A lower bound worked in full for aminodiacetylene (C₄H₃N), (4e, 4o)

The model geometry is Cs, with these bond lengths in Å: C1–C2 1.20; C2–C3 1.35; C3–C4 1.22; C4–N 1.33; C1–H1 1.05; N–H2, N–H3 1.04. Angles: C2–C1–H1 180°, C1–C2–C3 180°, C2–C3–C4 180°, C3–C4–N 180°, H2–N–C4 115°, H2–N–H3 109°. H is the Coulomb Hamiltonian of 4 electrons in the 4 natural orbitals of a ¹A′ CASSCF/cc-pVDZ solution, with 15 inner orbitals (13 a′, 2 a″) kept full.

Orbitals (Cs labels; main atomic weights):
1 (a′): π(C3–C4); C3 2p 55%, C4 2p 39%
2 (a″): π(C3–C4); C4 2p 49%, C3 2p 47%
3 (a″): π*(C3–C4); C4 2p 47%, C3 2p 45%
4 (a′): π*(C3–C4); C4 2p 51%, C3 2p 37%

With E_pq = Σ_σ a†_pσ a_qσ, and leaving out the constant energy of the nuclei and inner orbitals, H = Σ h_pq E_pq + ½ Σ (pq|rs)(E_pq E_rs − δ_qr E_ps). The integrals below, rounded to whole millihartrees (mEh), define this finite model, whose lower bounds say nothing about the continuum. Those not related to them by permutation symmetry are zero.
h₁₁ = −1704, h₂₂ = −1721, h₃₃ = −1367, h₄₄ = −1331, h₁₄ = 4, h₂₃ = −3
(11|11) = 470, (22|22) = 472, (33|33) = 505, (44|44) = 506, (11|22) = 431, (11|33) = 438, (11|44) = 470, (22|33) = 475, (22|44) = 441, (33|44) = 465
(12|12) = 19, (13|13) = 13, (14|14) = 132, (23|23) = 137, (24|24) = 13, (34|34) = 19
(11|14) = −12, (11|23) = 8, (12|13) = 2, (12|24) = 1, (12|34) = −17, (13|24) = −13, (14|22) = 8, (14|23) = −108, (14|33) = 6, (14|44) = 20, (22|23) = −11, (23|33) = −13, (23|44) = −20, (24|34) = −3

Enclose its lowest singlet energy E by a trial state and a certificate short enough to check.

Energy bounds are rounded outwards (lower ones down, upper ones up), and floors on eigenvalues and the certificate's constant are rounded down. Gaps come from the printed energies.

The determinant Φ with occupations |2200⟩ has E₀ = 2h₁₁ + 2h₂₂ + (11|11) + (22|22) + 4(11|22) − 2(12|12) = −4222. These orthogonal functions have its spin:
E₃₂E₄₁Φ, with squared norm 4 and coupling to Φ −2(13|24) + 4(14|23) = −406
E₃₂²Φ/2, with coupling to Φ (23|23) = 137, lies −2h₂₂ + 2h₃₃ − (22|22) + (33|33) − 4(11|22) + 4(11|33) + 2(12|12) − 2(13|13) = 781 above it
E₄₁²Φ/2, with coupling to Φ (14|14) = 132
E₃₁²E₄₂²Φ/4, with coupling to Φ 0
On Φ and these, H − E₀ has the lower triangle [0; −406, 4224; 137, −398, 781; 132, −398, 0, 834; 0, −406, 132, 137, 1659]. The coefficients 1, 0.07, −0.13, −0.12, 0.04 give E ≤ −4222 − 66.6111/1.0525 ≤ −4285.28. Full CI, which is numerically exact, gives E ≤ −4287.170, so the correlation energy E₀ − E is 65.170 mEh.

On 4 electrons, H is a sum over pairs of K = (h + h′)/3 + v, where h and h′ act on the pair's two electrons and v is their repulsion. A singlet has on average 3 singlet and 3 triplet pairs. Each costs at least K's lowest eigenvalue for its spin (the D condition). The normalized pair 11 has 2×(−1704)/3 + 470 = −666.0, and 12 has (−1704 − 1721)/3 + 431 ± 19. Here are K's blocks, as rounded lower triangles, each with a floor on its eigenvalues that was proved by exact elimination.
Singlet 11, 14, 22, 23, 33, 44: [−666.0; −15.1, −409.7; 19.0, 1.4, −675.3; 2.8, −30.0, −17.0, −417.3; 13.0, 0, 137.0, −19.8, −406.3; 132.0, 30.2, 13.0, −4.2, 19.0, −381.3] ≥ −738.7
Singlet 12, 13, 24, 34: [−691.7; 9.0, −572.7; 10.3, −125.0, −563.3; −121.0, 7.3, −24.0, −415.3] ≥ −739.1
Triplet 12, 13, 24, 34: [−729.7; 5.0, −598.7; −8.3, 91.0, −589.3; 95.0, −7.3, −18.0, −453.3] ≥ −759.9
Triplet 14, 23: [−673.7; −4.0, −691.3] ≥ −692.2
So E ≥ −3×739.1 − 3×759.9 = −4497.0, a gap of 322% of the correlation energy.

Holes give the Q condition. The full shell has the Fock elements F₁₁ = −1704 + 470 + 2×431 − 19 + 2×438 − 13 + 2×470 − 132 = 1280, F₂₂ = −1721 + 472 + 2×431 − 19 + 2×475 − 137 + 2×441 − 13 = 1276, F₃₃ = −1367 + 505 + 2×438 − 13 + 2×475 − 137 + 2×465 − 19 = 1725, F₄₄ = −1331 + 506 + 2×470 − 132 + 2×441 − 13 + 2×465 − 19 = 1763, F₁₄ = 39 and F₂₃ = −50, and the energy tr(h + F) = −79. Its 4 holes have −F for h and the same repulsion, and form 3 singlet and 3 triplet pairs.
Singlet 11, 14, 22, 23, 33, 44: [−383.3; −35.4, −412.3; 19.0, 1.4, −378.7; 2.8, −30.0, 8.0, −388.3; 13.0, 0, 137.0, 5.2, −645.0; 132.0, 9.9, 13.0, −4.2, 19.0, −669.3] ≥ −727.0
Singlet 12, 13, 24, 34: [−402.0; 26.7, −550.7; −4.0, −125.0, −559.0; −121.0, −7.0, −6.3, −678.7] ≥ −724.6
Triplet 12, 13, 24, 34: [−440.0; 22.7, −576.7; 6.0, 91.0, −585.0; 95.0, 7.0, −0.3, −716.7] ≥ −746.3
Triplet 14, 23: [−676.3; −4.0, −662.3] ≥ −677.4
So E ≥ −79 − 3×727.0 − 3×746.3 = −4498.9, a gap of 325%.

Subtracting squares first does better. Let γ_pq = ⟨E_pq⟩ and Γ_pq,rs = Σ_στ ⟨a†_pσ a†_qτ a_sτ a_rσ⟩ = Γ_qp,sr = Γ_rs,pq in a real state, so that ⟨H⟩ = Σ h_pq γ_pq + ½ Σ (pr|qs) Γ_pq,rs. ‖B‖² is ⟨B†B⟩ summed over any spin components, P†_pq = a†_p↑a†_q↓ + a†_q↑a†_p↓ (one term if p = q), and σ_pq = a†_p σ a_q with Pauli's matrices.
s₁ = ‖E₁₄ − 0.46E₂₃ − 0.22E₃₂ + 0.19E₄₁‖² = 0.0361γ₁₁ + 0.0484γ₂₂ + 0.2116γ₃₃ + γ₄₄ + 1.0361Γ₁₄,₄₁ + 0.26Γ₂₃,₃₂ + 0.38Γ₁₁,₄₄ − 0.6148Γ₁₂,₄₃ − 1.0036Γ₁₃,₄₂ + 0.2024Γ₂₂,₃₃
s₂ = ‖E₂₃ − 0.16E₄₁ + 0.13E₃₂ − 0.1E₄₄‖² = 0.0256γ₁₁ + 0.0169γ₂₂ + γ₃₃ + 0.01γ₄₄ + 0.032γ₁₄ + 0.0256Γ₁₄,₄₁ + 1.0169Γ₂₃,₃₂ + 0.01Γ₄₄,₄₄ − 0.32Γ₁₂,₄₃ − 0.0416Γ₁₃,₄₂ + 0.032Γ₁₄,₄₄ + 0.26Γ₂₂,₃₃ − 0.226Γ₂₄,₃₄
s₃ = ‖P†₂₂ + 0.86P†₁₁ + 0.19P†₃₃ + 0.15P†₄₄‖² = 1.7982 − 0.7396γ₁₁ − γ₂₂ − 0.0361γ₃₃ − 0.0225γ₄₄ + 0.3698Γ₁₁,₁₁ + 0.5Γ₂₂,₂₂ + 0.01805Γ₃₃,₃₃ + 0.01125Γ₄₄,₄₄ + 0.86Γ₁₁,₂₂ + 0.1634Γ₁₁,₃₃ + 0.129Γ₁₁,₄₄ + 0.19Γ₂₂,₃₃ + 0.15Γ₂₂,₄₄ + 0.0285Γ₃₃,₄₄
s₄ = ‖σ₂₃ − 0.73σ₁₄ − 0.19σ₃₂ + 0.17σ₄₁‖² = 0.0867γ₁₁ + 0.1083γ₂₂ + 3γ₃₃ + 1.5987γ₄₄ − 1.1236Γ₁₄,₁₄ − 0.5618Γ₁₄,₄₁ − 2.0722Γ₂₃,₂₃ − 1.0361Γ₂₃,₃₂ + 0.7446Γ₁₁,₄₄ − 1.2348Γ₁₂,₃₄ − 0.6174Γ₁₂,₄₃ + 3.0492Γ₁₃,₂₄ + 1.5246Γ₁₃,₄₂ + 1.14Γ₂₂,₃₃
s₅ = ‖P†₁₁ − 0.37P†₁₄ + 0.11P†₄₄‖² = 1.2859 − 1.1369γ₁₁ − 0.149γ₄₄ + 0.8214γ₁₄ + 0.5Γ₁₁,₁₁ + 0.1369Γ₁₄,₁₄ + 0.1369Γ₁₄,₄₁ + 0.00605Γ₄₄,₄₄ − 0.74Γ₁₁,₁₄ + 0.11Γ₁₁,₄₄ − 0.0814Γ₁₄,₄₄
s₆ = ‖σ₂₂ + 0.96σ₂₃ + 0.92σ₃₃ − 0.12σ₃₂‖² = 3.0432γ₂₂ + 5.304γ₃₃ + 5.0976γ₂₃ − 3Γ₂₂,₂₂ − 3.712Γ₂₃,₂₃ − 4.616Γ₂₃,₃₂ − 2.5392Γ₃₃,₃₃ − 5.04Γ₂₂,₂₃ + 0.6912Γ₂₂,₃₃ − 4.6368Γ₂₃,₃₃
s₇ = ‖E₁₂ − 0.86E₄₃ + 0.15E₂₄ + 0.01E₁₃‖² = γ₂₂ + 0.7397γ₃₃ + 0.0225γ₄₄ + 0.02γ₂₃ + Γ₁₂,₂₁ + 0.0001Γ₁₃,₃₁ + 0.0225Γ₂₄,₄₂ + 0.7396Γ₃₄,₄₃ + 0.02Γ₁₂,₃₁ − 1.72Γ₁₃,₂₄ − 0.0172Γ₁₃,₃₄ + 0.3Γ₁₄,₂₂ + 0.003Γ₁₄,₃₂ − 0.258Γ₂₃,₄₄
s₈ = ‖P†₁₁ − 0.86P†₂₂ + 0.09P†₄₄ − 0.05P†₃₃‖² = 1.7502 − γ₁₁ − 0.7396γ₂₂ − 0.0025γ₃₃ − 0.0081γ₄₄ + 0.5Γ₁₁,₁₁ + 0.3698Γ₂₂,₂₂ + 0.00125Γ₃₃,₃₃ + 0.00405Γ₄₄,₄₄ − 0.86Γ₁₁,₂₂ − 0.05Γ₁₁,₃₃ + 0.09Γ₁₁,₄₄ + 0.043Γ₂₂,₃₃ − 0.0774Γ₂₂,₄₄ − 0.0045Γ₃₃,₄₄
s₉ = ‖E₁₃ − 0.97E₂₄ + 0.13E₁₂ − 0.01E₄₃‖² = 0.0169γ₂₂ + 1.0001γ₃₃ + 0.9409γ₄₄ + 0.26γ₂₃ + 0.0169Γ₁₂,₂₁ + Γ₁₃,₃₁ + 0.9409Γ₂₄,₄₂ + 0.0001Γ₃₄,₄₃ + 0.26Γ₁₂,₃₁ − 0.0026Γ₁₃,₂₄ − 0.02Γ₁₃,₃₄ − 0.2522Γ₁₄,₂₂ − 1.94Γ₁₄,₃₂ + 0.0194Γ₂₃,₄₄
s₁₀ = ‖E₁₃ + E₂₄ − 0.24E₁₂ − 0.09E₄₃‖² = 0.0576γ₂₂ + 1.0081γ₃₃ + γ₄₄ − 0.48γ₂₃ + 0.0576Γ₁₂,₂₁ + Γ₁₃,₃₁ + Γ₂₄,₄₂ + 0.0081Γ₃₄,₄₃ − 0.48Γ₁₂,₃₁ + 0.0432Γ₁₃,₂₄ − 0.18Γ₁₃,₃₄ − 0.48Γ₁₄,₂₂ + 2Γ₁₄,₃₂ − 0.18Γ₂₃,₄₄

In ⟨H⟩ − 228.5s₁ − 179.7s₂ − 44s₃ − 15s₄ − 53.2s₅ − 7s₆ − 43.8s₇ − 24s₈ − 30s₉ − 10s₁₀, these coefficients change:
constant: −1.7982×44 − 1.2859×53.2 − 1.7502×24 ≥ −189.54
γ₁₁: −1704 − 0.0361×228.5 − 0.0256×179.7 + 0.7396×44 − 0.0867×15 + 1.1369×53.2 + 24 ≈ −1601.12
γ₂₂: −1721 − 0.0484×228.5 − 0.0169×179.7 + 44 − 0.1083×15 − 3.0432×7 − 43.8 + 0.7396×24 − 0.0169×30 − 0.0576×10 ≈ −1741.16
γ₃₃: −1367 − 0.2116×228.5 − 179.7 + 0.0361×44 − 3×15 − 5.304×7 − 0.7397×43.8 + 0.0025×24 − 1.0001×30 − 1.0081×10 ≈ −1748.01
γ₄₄: −1331 − 228.5 − 0.01×179.7 + 0.0225×44 − 1.5987×15 + 0.149×53.2 − 0.0225×43.8 + 0.0081×24 − 0.9409×30 − 10 ≈ −1615.38
γ₁₄: 8 − 0.032×179.7 − 0.8214×53.2 ≈ −41.45
γ₂₃: −6 − 5.0976×7 − 0.02×43.8 − 0.26×30 + 0.48×10 ≈ −45.56
Γ₁₁,₁₁: 235 − 0.3698×44 − 0.5×53.2 − 0.5×24 ≈ 180.13
Γ₁₂,₂₁: 19 − 43.8 − 0.0169×30 − 0.0576×10 ≈ −25.88
Γ₁₃,₃₁: 13 − 0.0001×43.8 − 30 − 10 ≈ −27
Γ₁₄,₁₄: 470 + 1.1236×15 − 0.1369×53.2 ≈ 479.57
Γ₁₄,₄₁: 132 − 1.0361×228.5 − 0.0256×179.7 + 0.5618×15 − 0.1369×53.2 ≈ −108.21
Γ₂₂,₂₂: 236 − 0.5×44 + 3×7 − 0.3698×24 ≈ 226.12
Γ₂₃,₂₃: 475 + 2.0722×15 + 3.712×7 ≈ 532.07
Γ₂₃,₃₂: 137 − 0.26×228.5 − 1.0169×179.7 + 1.0361×15 + 4.616×7 ≈ −57.29
Γ₂₄,₄₂: 13 − 0.0225×43.8 − 0.9409×30 − 10 ≈ −26.21
Γ₃₃,₃₃: 252.5 − 0.01805×44 + 2.5392×7 − 0.00125×24 ≈ 269.45
Γ₃₄,₄₃: 19 − 0.7396×43.8 − 0.0001×30 − 0.0081×10 ≈ −13.48
Γ₄₄,₄₄: 253 − 0.01×179.7 − 0.01125×44 − 0.00605×53.2 − 0.00405×24 ≈ 250.29
Γ₁₁,₁₄: −24 + 0.74×53.2 ≈ 15.37
Γ₁₁,₂₂: 19 − 0.86×44 + 0.86×24 = 1.8
Γ₁₁,₃₃: 13 − 0.1634×44 + 0.05×24 ≈ 7.01
Γ₁₁,₄₄: 132 − 0.38×228.5 − 0.129×44 − 0.7446×15 − 0.11×53.2 − 0.09×24 ≈ 20.31
Γ₁₂,₃₁: 4 − 0.02×43.8 − 0.26×30 + 0.48×10 ≈ 0.12
Γ₁₂,₃₄: −26 + 1.2348×15 ≈ −7.48
Γ₁₂,₄₃: −216 + 0.6148×228.5 + 0.32×179.7 + 0.6174×15 ≈ −8.75
Γ₁₃,₂₄: −34 − 3.0492×15 + 1.72×43.8 + 0.0026×30 − 0.0432×10 ≈ −4.76
Γ₁₃,₃₄: 0.0172×43.8 + 0.02×30 + 0.18×10 ≈ 3.15
Γ₁₃,₄₂: −216 + 1.0036×228.5 + 0.0416×179.7 − 1.5246×15 ≈ −2.07
Γ₁₄,₂₂: 2 − 0.3×43.8 + 0.2522×30 + 0.48×10 ≈ 1.23
Γ₁₄,₃₂: −26 − 0.003×43.8 + 1.94×30 − 2×10 ≈ 12.07
Γ₁₄,₄₄: 40 − 0.032×179.7 + 0.0814×53.2 ≈ 38.58
Γ₂₂,₂₃: −22 + 5.04×7 = 13.28
Γ₂₂,₃₃: 137 − 0.2024×228.5 − 0.26×179.7 − 0.19×44 − 1.14×15 − 0.6912×7 − 0.043×24 ≈ 12.7
Γ₂₂,₄₄: 13 − 0.15×44 + 0.0774×24 ≈ 8.26
Γ₂₃,₃₃: −26 + 4.6368×7 ≈ 6.46
Γ₂₃,₄₄: −6 + 0.258×43.8 − 0.0194×30 + 0.18×10 ≈ 6.52
Γ₂₄,₃₄: −40 + 0.226×179.7 ≈ 0.61
Γ₃₃,₄₄: 19 − 0.0285×44 + 0.0045×24 ≈ 17.85
Sharing each, unrounded, among its equal moments gives new integrals, and a new K.
Singlet 11, 14, 22, 23, 33, 44: [−707.16; 1.10, −700.80; 1.80, 0.87, −708.52; 2.83, −10.97, −1.35, −688.28; 7.01, 0, 12.70, −6.17, −626.44; 20.31, 17.51, 8.26, 4.61, 17.85, −576.34] ≥ −710.75
Singlet 12, 13, 24, 34: [−708.98; 0.47, −705.38; 2.09, −3.41, −704.06; −8.12, 0.67, −10.29, −669.61] ≥ −710.74
Triplet 12, 13, 24, 34: [−657.21; 0.34, −651.37; −0.09, −1.34, −651.63; 0.64, 2.48, −4.29, −642.65] ≥ −657.26
Triplet 14, 23: [−484.39; −23.03, −573.70] ≥ −579.29
So E ≥ −189.54 − 3×710.75 − 3×657.26 = −4293.57, a gap of 9.8%, and with the short trial state −4293.57 ≤ E ≤ −4285.28.

What each square buys, with the weights optimized afresh each time:
square | E ≥ with those up to it | E ≥ with all but it
s₁ | −4392.6 | −4435.2
s₂ | −4367.8 | −4325.9
s₃ | −4352.7 | −4332.0
s₄ | −4343.1 | −4303.4
s₅ | −4336.8 | −4321.3
s₆ | −4327.2 | −4336.4
s₇ | −4306.0 | −4327.2
s₈ | −4299.8 | −4304.5
s₉ | −4296.9 | −4299.8
s₁₀ | −4292.8 | −4296.9

A semidefinite program over all squares of aa, a†a† and a†a (DQG) certifies −4289.158 (a gap of 3.1%, in 0.02 s). Adding T1 and T2′, the sums of two squares of cubic operators whose three-electron terms cancel, gives −4287.723 (a gap of 0.85%, in 0.04 s).